Searching for the best lower bound from a fixed number of operators: one C–H σ bond and one unpaired electron of the radical cation of dimethyl sulfone with its S–C3 bond stretched to 2.55 Å

C₂H₆O₂S⁺, the radical cation of dimethyl sulfone (SMILES CS(C)(=O)=O, with its heavy atoms numbered from the left), with its S–C3 bond stretched from 1.85 to 2.55 Å. Bond lengths in Å: C3–H9 1.09. We keep 3 electrons in 3 atom-centred combinations of ROHF/6-31G orbitals of the doublet, and freeze the other 46. They are 1 = sp(C3→H9), 2 = s(H9), 3 = p(O4).

Let a_p and b_p remove an up and a down electron from orbital p, and E_pq = a_p†a_q + b_p†b_q. Then H = Σ h_pq E_pq + ½ Σ (pq|rs) (E_pq E_rs − δ_qr E_ps) is defined by these rounded integrals, with h_pq = h_qp and (pq|rs) = (qp|rs) = (rs|pq). Any others are set to zero. That can drop small repulsion integrals. With that and the rounding, this H is only a model of the active space. Energies are in millihartree.
h11 = −1542, h22 = −1290, h33 = −1174, h12 = −433, h13 = −20, h23 = 14
(11|11) = 797, (11|22) = 495, (11|33) = 202, (22|22) = 835, (22|33) = 168, (33|33) = 619
(12|12) = 14, (13|13) = 5
(11|12) = 7, (11|23) = −2, (22|12) = 28, (22|23) = −12, (33|13) = 5, (33|23) = 2

E₀ is the lowest energy of this finite-basis H for 3 electrons with total spin 1/2. ⟨H⟩ is linear in the moments γ_pq = ⟨E_pq⟩ and Γ(pq|rs) = ⟨E_pq E_rs⟩ − δ_qr γ_ps, the spin-free one- and two-electron reduced density matrices (RDMs). As H is real, we can take the state to be real, with γ_pq = γ_qp and Γ(pq|rs) = Γ(rs|pq) = Γ(qp|sr). Minimizing ⟨H⟩ over all values of the moments that meet a chosen set of necessary conditions is a semidefinite program, and gives a lower bound (the variational 2-RDM method, or bootstrap).

Our operators are the excitations E_pq, the triplet excitations M_pq = √6 b_p†a_q, the singlet pairs S_pq = b_q a_p + b_p a_q, the triplet pairs T_pq = √6 a_q a_p, the hole pairs S† and T†, and c_p = √2 a_p and c†. The square roots only clear fractions. Averaging a state over all directions of its spin leaves γ and Γ unchanged, so we always do so, for trial states too. Then γ and Γ determine the averages of our operators' products. Normal ordering gives
⟨M_pq†M_rs⟩ = 3δ_pr γ_qs − Γ(qp|rs) − 2Γ(qs|rp)
⟨S_pq†S_rs⟩ = Γ(pr|qs) + Γ(ps|qr)
⟨T_pq†T_rs⟩ = Γ(pr|qs) − Γ(ps|qr)
For holes, add 2δ_pq w_rs + 2δ_rs w_pq − δ_ps w_rq − δ_rq w_ps to each Γ(pq|rs), where w = δ − γ.

The N-representability conditions that we impose are:
- Sum rules, two for the number of electrons and one for the total spin: R = Σ γ_pp − 3, R_pq = Σ_r Γ(pq|rr) − 2γ_pq and V = Σ Γ(pq|qp) are zero.
- Box bounds: 0 ≤ γ_pp ≤ 2, 0 ≤ Γ(pp|qq) ≤ 4, and any other γ is within ±1 and Γ within ±2.
- ⟨A†A⟩ ≥ 0 for each single operator A above.
- The square O†O has ⟨O†O⟩ ≥ 0 for every real combination O of the operators in a chosen basis, so that their moment matrix ⟨A†B⟩ is positive semidefinite. It has a block for each type of operator, and the constant 1 counts as type E. Complete blocks give the P (S, T), Q (S†, T†) and G (E, M) conditions.

This H is small enough to diagonalize, so we do that first. To make a trial state, we take the main kets of the exact lowest state, and optimize and round their amplitudes. This trial state, which we don't normalize, gives an upper bound. In its kets, pq creates the singlet pair a_p†b_q† + a_q†b_p†, pp creates a_p†b_p†, and a lone p creates a_p†.
ψ = 200|11 3⟩ + 186|12 3⟩ + 117|22 3⟩ − 6|11 2⟩ + 3|22 1⟩ − 2|33 2⟩
Its energy is U ≈ −3844.419, and its correlation energy, counted from the determinant of its most occupied natural orbitals, is 14.3. The orbitals hold 1.21, 0.79 and 1.00 electrons. By the gap we mean U minus the lower bound, and by a gain or loss a rise or fall of the lower bound. We also solve with complete blocks beforehand, and use that bound and E₀ to judge our progress and decide when to stop.

We start with the operators that act on a single orbital:
Complete blocks: c, c†
Block E: 1, E11, E22, E33
Block M: M11, M22, M33
Block S: S11, S22, S33
Block S†: S11†, S22†, S33†
The bound is then −4182.

We may add 15 operators, and want the smallest gap. We first choose them greedily. At each step we look for single operators or small groups that would rule out the current minimizer, and shortlist them, mainly by cheap estimates that use ψ. We try each candidate by solving again, and keep the one that raises the bound most per operator. Those that we show or work through are picked afterwards: the winner, and a sample that favours large gains and violations. Choices are made before rounding, and ties or very near ties are broken arbitrarily. Gains, losses and computed bounds follow from the rounded gaps, so a very small gain or loss shows as zero. Moments, matrix entries, weights and other diagnostics are each rounded from unrounded values, so they can disagree in the last digits, or show as zero when small. Numbers are computed in floating point unless they are called proved. Proved bounds are rounded outwards, and the windows between them come from the printed numbers, as do percentages. By the minimizer we mean the optimal moments, taken near their analytic centre if they aren't unique.

In tables, O combines the new operators, and perhaps some already in the basis, so that its square has a negative average at the minimizer.

Steps 1 to 4, showing only what we keep:
step | gap | add | O | ⟨O†O⟩ | in ψ | gain
1 | 338 | S12† | S12† + S22† | −12 | <0.1 | 154
2 | 183.6 | S12 | S11 − S12 | −4.0 | 0.01 | 97.5
3 | 86.1 | S23 | S33 + 0.9 S23 | −6.6 | 0.33 | 50.2
4 | 35.9 | E13 | E13 + 0.8 E33 | −2.6 | 1.0 | 22.5

The dual solution is a certificate: it writes ⟨H⟩ as the bound plus nonnegative terms, such as weighted squares. A term's slack is its value in ψ, so the slacks add up to the gap and show where the bound, or ψ, falls short. In a tight certificate, an operator's square can therefore have a large weight only if the operator nearly annihilates ψ. A certificate's split into squares isn't unique, so squares that we quote in different places can come from different splits.

Step 5. The gap is 13.41. We try 22 candidates, and show 10.
Slack in each block or other part of the certificate, leaving out any that rounds to zero: single operators 0.1, E 3.7, S 4.7, S† 0.2, c 3.7, c† 1.0.
(a) The minimizer has Γ(12|23) = 0.77 (−0.02 in ψ; coefficient 0 in ⟨H⟩). For A = M22, B = M11 and C = M31,
⟨A†A⟩ = 3γ22 − 3Γ(22|22) = 1.73
⟨A†B⟩ = −Γ(11|22) − 2Γ(12|21) = −1.73, ⟨B†B⟩ = 3γ11 − 3Γ(11|11) = 1.73
⟨A†C⟩ = −2Γ(12|23) − Γ(13|22) = −1.71, ⟨B†C⟩ = −3Γ(11|13) = −0.12, ⟨C†C⟩ = 3γ11 − 2Γ(11|33) − Γ(13|31) = 2.16
So O = A + 0.8B + 0.6C has ⟨O†O⟩ = −1.3, against 0.72 in ψ.
Adding M31 gains 2.90.
(b) The minimizer has Γ(12|13) = 0.49 (0.01 in ψ; coefficient 0 in ⟨H⟩) and Γ(12|23) = 0.77 (−0.02 in ψ; coefficient 0 in ⟨H⟩). For A = S11†, B = S23† and C = S12†,
⟨A†A⟩ = 4 − 4γ11 + 2Γ(11|11) = 0.44
⟨A†B⟩ = 2Γ(12|13) = 0.97, ⟨B†B⟩ = 2 − γ22 − γ33 + Γ(22|33) + Γ(23|32) = 0.96
⟨A†C⟩ = −2γ12 + 2Γ(11|12) = −0.71, ⟨B†C⟩ = −γ13 + Γ(12|23) + Γ(13|22) = 0.73, ⟨C†C⟩ = 2 − γ11 − γ22 + Γ(11|22) + Γ(12|21) = 1.15
So O = A − 0.8B + 0.7C has ⟨O†O⟩ = −1.7, against 0.38 in ψ.
Adding S23† gains 5.07.
(c) The minimizer has Γ(12|23) = 0.77 (−0.02 in ψ; coefficient 0 in ⟨H⟩) and γ13 = 0.20 (0.01 in ψ; coefficient −40 in ⟨H⟩, counting every term with this moment). For A = T12† and B = T23†,
⟨A†A⟩ = 6 − 3γ11 − 3γ22 + Γ(11|22) − Γ(12|21) = 0
⟨A†B⟩ = 3γ13 + Γ(12|23) − Γ(13|22) = 1.22, ⟨B†B⟩ = 6 − 3γ22 − 3γ33 + Γ(22|33) − Γ(23|32) = 1.45
So O = A − 0.6B has ⟨O†O⟩ = −0.94, against 0.64 in ψ.
Adding T12† and T23† gains 4.52.
Gains from other candidates: E12 → 0.00; E21 → 0.70; E31 → 2.35; M12 and M31 → 5.26; M23 → 0.00; S13 → 2.36; S13† → 0.16.
We keep S23†, which puts a singlet pair into s(H9) and p(O4).

Step 6. The gap is 8.34. We try 22 candidates.
Terms with most slack, taking at most one from each block: the square of c2 − 0.82 c1 + 0.2 c3 with weight 59 has 3.5; the square of E13 − 0.95 E11 − 0.95 E22 + 1.69 with weight 5.3 has 2.2.
The off-diagonal moments that lower the minimizer's energy most, relative to ψ, are γ13 = 0.21 (0.01 in ψ; coefficient −40 in ⟨H⟩), Γ(13|31) = −0.95 (−0.61 in ψ; coefficient 5 in ⟨H⟩) and Γ(22|23) = 0.04 (0.00 in ψ; coefficient −24 in ⟨H⟩).
As a check, we then solve for each operator not yet in block E, with these gains: E12 → 0.00; E21 → 0.14; E23 → 0.00; E31 → 5.64; E32 → 0.00.
And for each not yet in block M: M12 → 0.01; M13 → 0.20; M21 → 0.04; M23 → 0.00; M31 → 0.02; M32 → 0.00.
And for each not yet in block S: S13 → 5.17.
And for each not yet in block S†: S13† → 0.10.
The best of these is also the best of our candidates. We keep E31, which moves an electron from sp(C3→H9) to p(O4).

Step 7. The gap is 2.699. We try 17 candidates.
Slack by part: single operators 0.12, E 2.08, M 0.08, S 0.22, S† 0.20.
Off the diagonal, the energy is lowered most by Γ(13|31) = −1.00 (−0.61 in ψ; coefficient 5 in ⟨H⟩), γ23 = −0.06 (−0.01 in ψ; coefficient 28 in ⟨H⟩) and γ13 = 0.026 (0.015 in ψ; coefficient −40 in ⟨H⟩).
As a check, we then solve for each operator not yet in block E, with these gains: E12 → 0.000; E21 → 0.001; E23 → 0.003; E32 → 0.000.
And for each not yet in block M: M12 → 0.378; M13 → 0.002; M21 → 0.233; M23 → 0.000; M31 → 0.001; M32 → 0.000.
And for each not yet in block S: S13 → 0.017.
And for each not yet in block S†: S13† → 0.002.
The best of these is also the best of our candidates. We keep M12, which moves an electron from s(H9) to sp(C3→H9) and flips its spin. The operator M12 − 0.8 M11 takes an electron from the antibonding combination of s(H9) and sp(C3→H9), φ2 − 0.8φ1 (where φ_p is orbital p), which holds only 0.017 electrons. So its square averages to only 0.050 in ψ, against 0.67 for M12 alone. The new certificate has M12 in the square of M12 − 0.62 M11 + …, with weight 194, and its cross terms with M12 supply −724 of the coefficient −866 of γ12 in ⟨H⟩.

Steps 8 and 9, showing only what we keep:
step | gap | add | O | ⟨O†O⟩ | in ψ | gain
8 | 2.321 | S13† | S13† + 0.5 S23† | −0.48 | 0.065 | 1.211
9 | 1.110 | S13 | S33 + 0.7 S23 − 0.6 S13 | −0.12 | 0.006 | 0.904

With 9 operators added, the bound is −3844.625 and the gap is 0.206. We stop here, because the gap is already small enough. From now on we allow only 9 operators, instead of 15.

Later choices can make earlier ones redundant, so we next try swaps. We take out each of the added operators in turn, try up to 20 likely others in its place, and list the best of them. For up to seven rounds we make the best swap, unless it gains very little. After the first round, a table may show only the best swap and a random sample of the others.

Swap 1. The gap is 0.206.
Terms with most slack: the square of M11 − 0.96 M12 + 0.4 M22 + … with weight 56 has 0.07; the square of S33 + 0.54 S11 − 0.49 S22 − 0.27 S12 + … with weight 72 has 0.06.
take out | gap without it | put in | gap then
E13 | 0.206 | M21 | 0.073
E31 | 0.206 | M21 | 0.073
M12 | 0.494 | M21 | 0.243
S12 | 5.81 | M21 | 0.796
S13 | 1.110 | E32 | 0.585
S23 | 6.19 | M13 | 0.188
S12† | 37.2 | M21 | 0.828
S13† | 1.989 | M21 | 0.503
S23† | 7.99 | E23 | 1.144
Without E13, the minimizer has Γ(13|31) = −0.629 (−0.607 in ψ; coefficient 5 in ⟨H⟩). For A = M11, B = M21 and C = M33,
⟨A†A⟩ = 3γ11 − 3Γ(11|11) = 1.6851
⟨A†B⟩ = −3Γ(11|12) = −1.8171, ⟨B†B⟩ = 3γ11 − 2Γ(11|22) − Γ(12|21) = 1.9582
⟨A†C⟩ = −Γ(11|33) − 2Γ(13|31) = 0.045, ⟨B†C⟩ = −Γ(12|33) − 2Γ(13|32) = 0.005, ⟨C†C⟩ = 3γ33 − 3Γ(33|33) = 3.00
So O = A + 0.93B − 0.02C has ⟨O†O⟩ = −0.0018, against 0.0014 in ψ.
We swap E13 for M21.

Swap 2. The gap is 0.073.
Slack by part: M 0.039, S 0.016, S† 0.018.
Terms with most slack: the square of M11 − 0.73 M12 + 0.56 M21 − 0.07 M22 + … with weight 150 has 0.039; the square of S33† + 0.73 S12† + 0.57 S22† + 0.19 S11† + … with weight 39 has 0.013.
take out | gap without it | put in | gap then
E31 | 0.073 | M23 | 0.060
S12 | 0.796 | M23 | 0.090
S12† | 0.828 | M23 | 0.309
S13† | 8.76 | E13 | 0.503
S23† | 4.04 | M23 | 0.168
Without E31, the minimizer has this moment matrix. For A = M22, B = M21 and C = M23,
⟨A†A⟩ = 3γ22 − 3Γ(22|22) = 1.68573
⟨A†B⟩ = 3γ12 − 3Γ(12|22) = 1.81662, ⟨B†B⟩ = 3γ11 − 2Γ(11|22) − Γ(12|21) = 1.9590
⟨A†C⟩ = 3γ23 − 3Γ(22|23) = −0.024, ⟨B†C⟩ = 3γ13 − Γ(12|23) − 2Γ(13|22) = 0.037, ⟨C†C⟩ = 3γ33 − 2Γ(22|33) − Γ(23|32) = 1.81
So O = A − 0.93B + 0.03C has ⟨O†O⟩ = −0.00072, against 0.00010 in ψ.
We swap E31 for M23.

Swap 3. The gap is 0.060.
take out | gap without it | put in | gap then
M21 | 0.125 | M31 | 0.094
S12 | 0.090 | M31 | 0.061
S23 | 0.322 | M13 | 0.095
S13† | 7.01 | M13 | 0.321
S23† | 0.168 | M31 | 0.046
Without S23†, the minimizer has Γ(12|13) = 0.039 (0.009 in ψ; coefficient 0 in ⟨H⟩) and Γ(12|23) = 0.04 (−0.02 in ψ; coefficient 0 in ⟨H⟩). For A = M12, B = M22 and C = M31,
⟨A†A⟩ = 3γ22 − 2Γ(11|22) − Γ(12|21) = 0.670
⟨A†B⟩ = −3Γ(12|22) = −1.062, ⟨B†B⟩ = 3γ22 − 3Γ(22|22) = 1.686
⟨A†C⟩ = −3Γ(12|13) = −0.116, ⟨B†C⟩ = −2Γ(12|23) − Γ(13|22) = −0.09, ⟨C†C⟩ = 3γ11 − 2Γ(11|33) − Γ(13|31) = 1.85
So O = A + 0.6B + 0.1C has ⟨O†O⟩ = −0.013, against 0.017 in ψ.
We swap S23† for M31.

Swap 4. The gap is 0.046.
Slack by part: M 0.025, S 0.015, S† 0.006.
take out | gap without it | put in | gap then
M12 | 0.123 | S23† | 0.104
M21 | 1.784 | S23† | 0.094
S13 | 0.342 | M13 | 0.123
S23 | 2.883 | M13 | 0.113
S12† | 0.094 | M32 | 0.043
S13† | 3.79 | M32 | 0.317
Without S12†, the minimizer has Γ(12|31) = 0.045 (0.019 in ψ; coefficient 0 in ⟨H⟩) and Γ(12|32) = 0.005 (−0.005 in ψ; coefficient 0 in ⟨H⟩). For A = M11, B = M21, C = M32 and D = M31,
⟨A†A⟩ = 3γ11 − 3Γ(11|11) = 1.686
⟨A†B⟩ = −3Γ(11|12) = −1.816, ⟨B†B⟩ = 3γ11 − 2Γ(11|22) − Γ(12|21) = 1.960
⟨A†C⟩ = −Γ(11|23) − 2Γ(12|31) = −0.065, ⟨B†C⟩ = −3Γ(12|32) = −0.015, ⟨C†C⟩ = 3γ22 − 2Γ(22|33) − Γ(23|32) = 1.166
⟨A†D⟩ = −3Γ(11|13) = −0.046, ⟨B†D⟩ = −2Γ(11|23) − Γ(12|31) = 0.005, ⟨C†D⟩ = 3γ12 − 2Γ(12|33) − Γ(13|32) = 1.427, ⟨D†D⟩ = 3γ11 − 2Γ(11|33) − Γ(13|31) = 1.83
So O = A + 0.9B + 0.6C − 0.4D has ⟨O†O⟩ = −0.029, against 0.027 in ψ.
We swap S12† for M32.

Swap 5. The gap is 0.043.
take out | gap without it | put in | gap then
M12 | 37.5 | S12† | 0.104
M21 | 36.8 | S12† | 0.205
M23 | 0.098 | S23† | 0.066
M31 | 0.174 | S12† | 0.053
M32 | 0.094 | S12† | 0.046
S12 | 0.056 | S12† | 0.047
S13 | 0.651 | M13 | 0.100
S23 | 1.409 | M13 | 0.055
S13† | 1.365 | E13 | 0.170
These swaps would gain very little, if anything, so we stop.

A greedy search favours the blocks that it has already opened. So for each block that lacks more than 3 operators at the start, we also try filling it first, and using the others only once it stops gaining. In both stages we undo any last steps that gain little per operator. These are the operators picked, with the gap after each:
Block E first: E12 → 188.6; E21 → 108.3; E32 → 61.3; E13 → 37.9; E23 → 27.36; E31 → 20.37; S12† → 2.010; S12 → 0.700; M12 → 0.414.
Block M first: M21 → 245.7; M12 → 84.2; M32 → 39.2; M31 → 11.91; M23 → 5.15; M13 → 2.117; S13† → 0.234; S13 → 0.059; S23 → 0.048.
We also try a beam search, with a tighter shortlist. It extends each basis by only its most promising candidates, and keeps the best four such bases of each size, counting those with equal gaps as one. It picks these, with the gap after each: M21 → 245.7; M12 → 84.2; S23 → 32.3; S13† → 10.18; S13 → 5.53; M23 → 2.466; M31 → 0.284; M32 → 0.056; S12 → 0.043.

We can also work downwards, by completing blocks and then repeatedly dropping the new operators that the certificate needs least, until few enough are left:
blocks completed | new operators | gap with them all | left after pruning | gap
all | 24 | 0.037 | E12, E21, M12, M21, M23, M31, S13, S23, S13† | 0.159

The best choice that we kept is M12, M21, M23, M31, M32, S12, S13, S23 and S13†, with a gap of 0.043 against the greedy 0.206. It has 5 operators in common with the greedy choice.

Completing every block, which gives all of P, Q and G, would leave a gap of 0.037. Adding the T1 and T2 conditions as well, ⟨O†O + OO†⟩ ≥ 0 for every cubic O, would leave 0.030.

For a proof in whole numbers, we take the conditions that we chose, and leave out operators or split blocks wherever that loses little. We then search for whole numbers near their sum-of-squares certificate for 100⟨H⟩, by lattice reduction and simulated annealing, having found nothing good enough for 40⟨H⟩. Each Gram matrix Z below is given by its lower triangle. It is positive semidefinite, since in Gaussian elimination every pivot is positive, and so Σ Z_AB ⟨A†B⟩ ≥ 0.

M21: 10144
M22: −8478 7936
M12: −5270 4597 7712
M11: 5781 −4096 −5944 5889
M32: 197 −151 −42 88 10
M31: −197 166 74 −93 −8 7
M23: −195 181 41 −55 −4 4 5
M33: −65 52 52 −51 −1 1 1 1
Pivots: 10144, 850, 4931, 0.09, 5.3, 0.16, 0.0003, 0.010

S22: 12316
S33: 127 9051
S12: −4424 6 2674
S11: −3102 −79 103 1724
S13: 491 −431 −131 −166 47
S23: −340 315 95 111 −34 25
Pivots: 12316, 9050, 1085, 0.06, 4.3, 0.20

S33†: 15117
S11†: 204 7624
S22†: −133 −4453 2601
S13†: 884 228 −134 58
Pivots: 15117, 7621, 0.09, 0.17

Sum rules: −94322 R + 38722 R11 + 10 R12 − 806 R13 + 35624 R22 − 860 R23 − 18715 R33 + 99 V
Subtract the averages of all these from 100⟨H⟩. For example, these coefficients of 100⟨H⟩ split as follows:
γ12: −86600 = −86580 (M) − 20 (sum rules)
Γ(11|12): 1400 = 978 (M) + 412 (S) + 10 (sum rules)
Γ(12|12): 1400 = 31620 (M) − 12408 (S) − 17812 (S†)
Γ(12|21): 1400 = −1472 (M) + 2674 (S) + 198 (sum rules)
Γ(12|22): 5600 = 23286 (M) − 17696 (S) + 10 (sum rules)
The remainder is −384450 + Γ(22|22) + 1233Γ(33|33), which by the box bounds is at least −384450.
So E₀ ≥ −384450/100. The computed bound was −3844.462, so this shorter proof gives up 0.038.

With the trial state, we have proved −3844.500 ≤ E₀ ≤ −3844.419, a window of 0.081, or 0.57% of ψ's correlation energy. Our earlier diagonalization gave E₀ ≈ −3844.449, so the lower bound is off by 0.051 and the upper by 0.030.